Frustrating spins 1 on a centred cube

All 9 sites have spin s = 1. H = Σ J Sᵢ·Sⱼ over 20 bonds:
J = 2 on 1–9, 2–9, 6–9, 7–9
J = 1 on 1–4, 2–3, 5–6, 7–8
J = x on 1–2, 1–6, 2–7, 3–4, 3–8, 3–9, 4–5, 4–9, 5–8, 5–9, 6–7, 8–9
As x rises from 0, bound the first point x* at which the ground state's total spin changes.

Bounds are rounded outwards (lower ones down, upper ones up), and the intercepts and slopes of the states' lines are rounded up. Percentages come from the printed bounds.

Write H = A + xB. For x ≤ 0, Lieb–Mattis applies to the sublattices {1,2,6,7} and {3,4,5,8,9}, of spins 4×1 = 4 and 5×1 = 5, so S = 1. Let E be the lowest energy with S = 1, and F that of the other 9 sectors. Certified diagonalization (0.5 s) gives, at x = 0:
S | multiplets | energy ≥ | slope ⟨B⟩ ≤
0 | 232 | −14.966 | 4.938
1 | 603 | −15.718 | 10.062
2 | 750 | −14.908 | 10.140
3 | 672 | −13.776 | 9.863
4 | 468 | −12.319 | 9.457
The 5 sectors left out have energy ≥ −10.565.

Split B into solvable pieces, with S(…) summing spins:
  S(1,7)·S(2,6) ≥ −2×(2 + 1) = −6
  0.5 S(3,5)·S(4,8) ≥ −0.5×2×(2 + 1) = −3
  0.25 S(3,4,9)² ≥ 0; likewise S(3,8,9)², S(4,5,9)² and S(5,8,9)²
Pairs in several pieces get their full J: 2×0.5 = 1 on 3–4, 3–9 (and pairs equivalent by symmetry). Subtract the squares' s(s+1) terms, 3×2 = 6. So B ≥ −6 − 3 − 6 = −15. By Weyl, F ≥ −14.966 − 15x while E's state at x = 0 gives E ≤ −15.717 + 10.062x, so x* ≥ 0.751/25.062 ≥ 0.0299.

E and F are concave, so they lie above their chords and below their states' lines ⟨A⟩ + x⟨B⟩. The spin holds while one of E's lines is under F's chords, and has changed once one of F's lines is under E's chords. A coarse scan first finds the spin changed at x = 0.5, so start there.
x = 0.5: E ≥ −14.531 with line −12.039 − 4.98x, and F ≥ −14.55 (S = 0) with line −12.139 − 4.819x.
  −15.717 + 10.062x minus F's chord is −0.751 at 0 and 3.864 at 0.5, so x* ≥ 0.5×0.751/4.615 ≥ 0.081.
  −12.139 − 4.819x minus E's chord is 3.579 at 0 and −0.0175 at 0.5, so x* ≤ 0.5×3.579/3.5965 ≤ 0.50.
x = 0.3: E ≥ −13.849 with line −13.317 − 1.77x, and F ≥ −14.044 (S = 0) with line −14.076 + 0.108x.
  −15.717 + 10.062x minus F's chord is −0.751 at 0 and 1.3456 at 0.3, so x* ≥ 0.3×0.751/2.0966 ≥ 0.10.
  −14.076 + 0.108x minus E's chord is 1.642 at 0 and −0.1946 at 0.3, so x* ≤ 0.3×1.642/1.8366 ≤ 0.27.
x = 0.2: E ≥ −13.908 with line −15.318 + 7.058x, and F ≥ −14.181 (S = 0) with line −14.679 + 2.495x.
  −15.717 + 10.062x minus F's chord is −0.751 at 0 and 0.4764 at 0.2, so x* ≥ 0.2×0.751/1.2274 ≥ 0.122.
  −14.679 + 2.495x minus E's chord is 1.039 at 0 and −0.272 at 0.2, so x* ≤ 0.2×1.039/1.311 ≤ 0.159.
x = 0.15: E ≥ −14.306 with line −15.584 + 8.528x, and F ≥ −14.328 (S = 0) with line −14.832 + 3.364x.
  −15.584 + 8.528x minus F's chord is −0.618 at 0 and 0.0232 at 0.15, so x* ≥ 0.15×0.618/0.6412 ≥ 0.1445.
  −14.832 + 3.364x minus E's chord is 0.886 at 0 and −0.0214 at 0.15, so x* ≤ 0.15×0.886/0.9074 ≤ 0.1465.
x = 0.145: E ≥ −14.3484 with line −15.5966 + 8.6088x, and F ≥ −14.345 (S = 0) with line −14.8435 + 3.4385x.
  [0, 0.145] is safe: at worst, at 0.145, −14.348 < −14.345.
  −15.5966 + 8.6088x minus F's chord is −0.003324 at 0.145 and 0.02272 at 0.15, so x* ≥ 0.145 + 0.005×0.003324/0.026044 ≥ 0.1456.
  −14.8435 + 3.4385x minus E's chord is 0.0034825 at 0.145 and −0.021725 at 0.15, so x* ≤ 0.145 + 0.005×0.0034825/0.0252075 ≤ 0.1457.

So 0.1456 ≤ x* ≤ 0.1457. The width is 0.069% of the lower end, and Weyl's bound reached 21% of that end. To first order in x, S = 0 would cross at (−14.966 + 15.718)/(10.062 − 4.938) ≈ 0.147. Classical spins start to cant near 0.121. Further diagonalization finds a ground state with S = 0 at x = 0.146, 0.5, 1, 1.5, 2, 3, 5 and 10.